A one-dimensional mixture of three Bose gases with contact repulsion

Spinless particles fill an infinite line, with ħ = 1, total density 1 and pair potentials λc δ(x − x′). We bound the ground-state energy per particle, E, at λ = 0.05, 0.2, 1 and 2.

Species | Density | Mass | c with A | c with B | c with C
A (boson) | 0.8 | 1 | 4 | 2 | 3
B (boson) | 0.1 | 0.5 | 2 | 2 | 1
C (boson) | 0.1 | 0.5 | 3 | 1 | 6

Bounds on E and e(γ) are rounded outwards (lower ones down, upper ones up). Gaps come from the printed numbers.

A Lieb–Liniger gas of density n, inverse mass μ and coupling g has the energy density μn³e(γ)/2, with γ = g/(μn). Here e rises from γ at weak coupling to π²/3, and is enclosed from its integral equation, at the unrounded γ. The lowest state of any symmetry is bosonic, so this is a lower bound for any set of species that share μ and g. Split H into such pieces, where the μ's of those that hold a species add to at most its 1/mass, and the g's of those that hold a pair to at most its λc. The pieces' energies add to a lower bound.

λ | Piece | n | μ | g | γ | e(γ) ≥ | Energy
0.05 | ABC | 1 | 0.27 | 0.05 | 0.185 | 0.15357 | 0.020732
0.05 | AB | 0.9 | 0.25 | 0.05 | 0.222 | 0.18094 | 0.016488
0.05 | AC | 0.9 | 0.48 | 0.1 | 0.231 | 0.18767 | 0.032835
0.05 | C | 0.1 | 1.25 | 0.15 | 1.20 | 0.73333 | 0.000458
So E ≥ 0.07051.
0.2 | ABC | 1 | 0.28 | 0.2 | 0.714 | 0.4906 | 0.06868
0.2 | AB | 0.9 | 0.25 | 0.2 | 0.889 | 0.5835 | 0.05317
0.2 | AC | 0.9 | 0.47 | 0.4 | 0.946 | 0.6122 | 0.10488
0.2 | C | 0.1 | 1.25 | 0.6 | 4.80 | 1.735 | 0.00108
So E ≥ 0.2278.
1 | ABC | 1 | 0.29 | 1 | 3.45 | 1.463 | 0.2121
1 | AB | 0.9 | 0.24 | 1 | 4.63 | 1.705 | 0.1492
1 | AC | 0.9 | 0.47 | 2 | 4.73 | 1.722 | 0.2950
1 | C | 0.1 | 1.24 | 3 | 24.2 | 2.809 | 0.0017
So E ≥ 0.658.
2 | ABC | 1 | 0.32 | 2 | 6.25 | 1.951 | 0.3122
2 | AB | 0.9 | 0.23 | 2 | 9.66 | 2.286 | 0.1916
2 | AC | 0.9 | 0.45 | 4 | 9.88 | 2.301 | 0.3774
2 | C | 0.1 | 1.23 | 6 | 48.8 | 3.036 | 0.0019
So E ≥ 0.883.

From above, a group of species shares one Lieb–Liniger wavefunction, with μ averaged over its particles and g over its pairs. Groups that overlap are independent, and add the mean field λc n n′ for each two of their species. Separate domains divide the line; n is then the density inside one, and its energy is weighted by its share.

λ | Group | Domain (share) | n | μ | g | γ | e(γ) ≤ | Energy
0.05 | AC | 1 (1) | 0.9 | 10/9 | 31/162 | 0.191 | 0.158202 | 0.0640718
0.05 | B | 1 (1) | 0.1 | 2 | 0.1 | 0.500 | 0.365992 | 0.0003660
Mean field adds 0.0085000, so E ≤ 0.07294.
0.2 | AC | 1 (1) | 0.9 | 10/9 | 62/81 | 0.765 | 0.51863 | 0.21005
0.2 | B | 1 (1) | 0.1 | 2 | 0.4 | 2.00 | 1.0504 | 0.00105
Mean field adds 0.03400, so E ≤ 0.2451.
1 | A | 1 (0.83) | 80/83 | 1 | 4 | 4.15 | 1.615 | 0.6001
1 | B | 2 (0.17) | 10/17 | 2 | 2 | 1.70 | 0.9412 | 0.0326
1 | C | 2 (0.17) | 10/17 | 2 | 6 | 5.10 | 1.786 | 0.0618
Mean field adds 0.0588, so E ≤ 0.754.
2 | A | 1 (0.82) | 40/41 | 1 | 8 | 8.20 | 2.1653 | 0.8244
2 | B | 2 (0.18) | 5/9 | 2 | 4 | 3.60 | 1.4983 | 0.0462
2 | C | 2 (0.18) | 5/9 | 2 | 12 | 10.8 | 2.3644 | 0.0730
Mean field adds 0.1111, so E ≤ 1.055.

Method | λ = 0.05 | λ = 0.2 | λ = 1 | λ = 2
E ≥, pieces of one species (0.02 s per λ) | 0.05267 | 0.1665 | 0.458 | 0.597
E ≥, pieces of up to two species (0.06 s) | 0.06698 | 0.2155 | 0.617 | 0.821
E ≥, pieces of up to three species (0.07 s) | 0.07051 | 0.2278 | 0.658 | 0.883
E ≤, all independent | 0.07318 | 0.2487 | 0.869 | 1.418
E ≤, one group | 0.07337 | 0.2473 | 0.793 | 1.132
E ≤, all apart | 0.08195 | 0.2702 | 0.822 | 1.141
E ≤, best grouping | 0.07294 | 0.2451 | 0.754 | 1.055
best gap/upper bound | 3.3% | 7.1% | 13% | 16%